Envelope bounds from Coulomb and oscillator tangents

A particle in three dimensions has H = −∇² + V with V = 2r − 1/(r + 4) (ħ²/2m = 1). E(n, ℓ) is the level with n radial nodes and angular momentum ℓ. Enclose E(0, 1), E(1, 5) and E(2, 1).

Bounds are rounded outwards (lower ones down, upper ones up). Percentage gaps come from the rounded numbers as printed.

Here V′ = 2 + 1/(r + 4)², and
  (r²V′)′ = 4r + 8r/(r + 4)³ ≥ 0
  (V′/r)′ = −2/r² − (3r + 4)/(r²(r + 4)³) ≤ 0
So V is convex in −1/r and concave in r². It lies above each tangent A − Z/r, with levels A − Z²/(2n + 2ℓ + 2)², and below each tangent B + ω²r², with levels B + ω(4n + 2ℓ + 3).

E(0, 1). The best Coulomb contact solves r³V′ = 8, near r = 1.58. At r = 3/2, Z = r²V′ = 1107/242 and A = V + rV′ = 710/121, so E ≥ 710/121 − (1107/968)² > 4.55. For the oscillator r³V′ = 25/2 near 1.83. At r = 2, ω² = V′/(2r) = 73/144 and B = V − rV′/2 = 65/36, so E ≤ 65/36 + 5√(73/144) = 65/36 + 5√73/12 < 5.37.

E(1, 5). The best Coulomb contact solves r³V′ = 98, near r = 3.65. At r = 7/2, Z = r²V′ = 11123/450 and A = V + rV′ = 3134/225, so E ≥ 3134/225 − (1589/900)² > 10.81. For the oscillator r³V′ = 289/2 near 4.15. At r = 4, ω² = V′/(2r) = 129/512 and B = V − rV′/2 = 123/32, so E ≤ 123/32 + 17√(129/512) < 12.38.

E(2, 1). The best Coulomb contact solves r³V′ = 32, near r = 2.51. At r = 5/2, Z = r²V′ = 4275/338 and A = V + rV′ = 1674/169, so E ≥ 1674/169 − (4275/2704)² > 7.40. For the oscillator r³V′ = 169/2 near 3.47. At r = 7/2, ω² = V′/(2r) = 454/1575 and B = V − rV′/2 = 1501/450, so E ≤ 1501/450 + 13√(454/1575) < 10.32.

The bounds, and their gap as a share of the state's kinetic energy, are
level | lower | upper | numerical (uncertified) | kinetic energy (uncertified) | gap
E(0, 1) | 4.55 | 5.37 | 5.161 | 1.80 | 46%
E(1, 5) | 10.81 | 12.38 | 11.995 | 4.06 | 39%
E(2, 1) | 7.40 | 10.32 | 9.710 | 3.30 | 88%